Driven two-mode Jaynes–Cummings model with a Kerr term: bounds on ⟨a†a⟩

A doublet (σz = ±1, σ₊ = σ₋† = |↑⟩⟨↓|) couples to untruncated oscillators a and b. In units of a's quantum,
H = a†a + b†b + σz + 0.1a†²a² + 0.3(abσ₊ + a†b†σ₋) + 1.5(σ₊ + σ₋).
Enclose ⟨a†a⟩ in the lowest of the states that H connects to |0,0,↓⟩ (no quanta in a, none in b).

Bounds are rounded outwards (lower ones down, upper ones up), and pivots are rounded down. Widths come from the printed numbers.

abσ₊ annihilates |0,0,↓⟩, and σ₊ and a†b†σ₋ alternately generate |0,0,↓⟩, |0,0,↑⟩, |1,1,↓⟩, |1,1,↑⟩, |2,2,↓⟩, …. In this chain d(n) = ⟨n|H|n⟩ and β(n) = ⟨n−1|H|n⟩², counting sites from 0.
|j,j,↓⟩: d(2j) = j + j − 1 + 0.1j(j−1) = 0.1j² + 1.9j − 1, β(2j) = 0.09j².
|j,j,↑⟩: d(2j+1) = j + j + 1 + 0.1j(j−1) = 0.1j² + 1.9j + 1, β(2j+1) = 2.25.
Thus d = −1, 1, 1, 3, 3.2, 5.2, 5.6, 7.6, … and β = 0, 2.25, 0.09, 2.25, 0.36, 2.25, 0.81, 2.25, ….

The lowest state is a trial state for H + εa†a, whose lowest level therefore obeys E(ε) ≤ E(0) + ε⟨a†a⟩. So E(0) is needed from above, and E(±ε) from below. The state ψ = (50, −27, 3, −1) has Σψ² = 3239 and Σdψ² = −2500 + 729 + 9 + 3 = −1759, and the links subtract 2(1350√2.25 + 81√0.09 + 3√2.25) ≥ 4107.6, so ⟨H⟩ ≤ (−1759 − 4107.6)/3239 ≤ −1.8112. Its own value of a†a, (9 + 1)/3239 ≈ 0.00309, is no bound.

For ε = 0.05, d(2j) = 0.1j² + 1.95j − 1 and d(2j+1) = 0.1j² + 1.95j + 1. For any weight q > 0, a link can lower the energy by at most qψ(n)² + (β/q)ψ(n−1)², by a completed square. So H ≥ diag R, with R(n) = d(n) − q(n) − β(n+1)/q(n+1) and q(0) = 0. The weights q(2j) = 2j and q(2j+1) = 4 give
R(2j) = 0.1j² + 1.95j − 1 − 2j − 0.5625 = 0.1j² − 0.05j − 1.5625,
R(2j+1) = 0.1j² + 1.95j + 1 − 4 − 0.045(j+1) = 0.1j² + 1.905j − 3.045.
Beyond site 3, R(n) ≥ R(4) = −1.2625 ≥ x = −1.8114, so there the pivots of H − x, eliminated inwards by p(n) = d(n) − x − β(n+1)/p(n+1), are at least q(n). From q(4) = 4, rounding down:
p(3): 4.8614 − 0.36/4 → 4.7714
p(2): 2.8614 − 2.25/4.7714 → 2.3898
p(1): 2.8114 − 0.09/2.3898 → 2.7737
p(0): 0.8114 − 2.25/2.7737 → 0.0002
All are positive, so E(0.05) ≥ −1.8114.

For ε = −0.05, d(2j) = 0.1j² + 1.85j − 1 and d(2j+1) = 0.1j² + 1.85j + 1. The same q gives R(2j) = 0.1j² − 0.15j − 1.5625 and R(2j+1) = 0.1j² + 1.805j − 3.045. Beyond site 3, R(n) ≥ R(4) = −1.4625 ≥ x = −1.8118, and from q(4) = 4:
p(3): 4.7618 − 0.36/4 → 4.6718
p(2): 2.7618 − 2.25/4.6718 → 2.2801
p(1): 2.8118 − 0.09/2.2801 → 2.7723
p(0): 0.8118 − 2.25/2.7723 → 0.0001
So E(−0.05) ≥ −1.8118.

Hence ⟨a†a⟩ ≥ (−1.8114 + 1.8112)/0.05 = −0.004 (which is trivial) and ⟨a†a⟩ ≤ (−1.8112 + 1.8118)/0.05 = 0.012. With more digits in the energies, and ⟨a†a⟩ ≈ 0.00410 as the scale:
last site kept | ε | lower | upper | width/⟨a†a⟩
1 | ±0.1 | −0.11 | 0.11 | 54
1 | ±0.01 | −1.02 | 1.02 | 498
1 | ±0.001 | −10.2 | 10.2 | 4976
3 | ±0.1 | 0.0035 | 0.0047 | 0.29
3 | ±0.01 | 0.0007 | 0.0075 | 1.7
3 | ±0.001 | −0.029 | 0.038 | 16
7 | ±0.1 | 0.00391 | 0.00432 | 0.10
7 | ±0.01 | 0.004083 | 0.004125 | 0.010
7 | ±0.001 | 0.0041016 | 0.0041059 | 0.0010

The curvature −E″(0) ≈ 0.0041 adds about 0.0041|ε| to the width at small ε, while errors in the energies are divided by |ε|. From the row with last site 7 and ε = ±0.001, 0.0041016 ≤ ⟨a†a⟩ ≤ 0.0041059.